An entropy bound for a polygonal well

A particle in the plane has H = −∇² + N² (ħ²/2m = 1), where N = max[|−3x − y|, |−2x − 3y|, |x − 2y|]. Enclose its lowest energy E₀.

Bounds are rounded outwards (lower ones down, upper ones up). Percentage gaps come from the rounded numbers as printed.

Cut the polygon N ≤ 1 into triangles from the origin, which come in opposite pairs. Half of the polygon's sides are
  −3x − y = 1 from (−3/7, 2/7) to (−2/7, −1/7): area 1/14, |∇N|² = 10
  −2x − 3y = 1 from (−2/7, −1/7) to (1/7, −3/7): area 1/14, |∇N|² = 13
  x − 2y = 1 from (1/7, −3/7) to (3/7, −2/7): area 1/14, |∇N|² = 5
So its area is A = 2(1/14 + 1/14 + 1/14) = 3/7, and |∇N|² has the mean μ = 2(5/7 + 13/14 + 5/14)/(3/7) = 28/3.

The logarithmic Sobolev inequality and Gibbs's principle give βE₀ ≥ 2 + ln(πβ/Z) for every β > 0, where Z = ∫exp(−βN²) = A/β. The best β makes the right side 2. The logarithmic Sobolev bound is E₀ ≥ 2√(π/A) = 2√(7π/3) = 2√21·√π/3 > 5.41.

A maximum exceeds an average, so N² ≥ (1/2)(−3x − y)² + (1/2)(−2x − 3y)² = 13x²/2 + 9xy + 5y². With that oscillator's matrix M, E₀ ≥ √(tr M + 2√det M) = √(23/2 + 2√(49/4)) = √74/2 > 4.30, which is worse.

The state exp(−aN²/2) has the energy μa + 1/a. The best width of the trial state gives E₀ ≤ 2√μ = 2√(28/3) = 4√21/3 < 6.12.

So 5.41 ≤ E₀ ≤ 6.12, a gap of 12% of the upper bound. A grid gives about 5.64 (uncertified).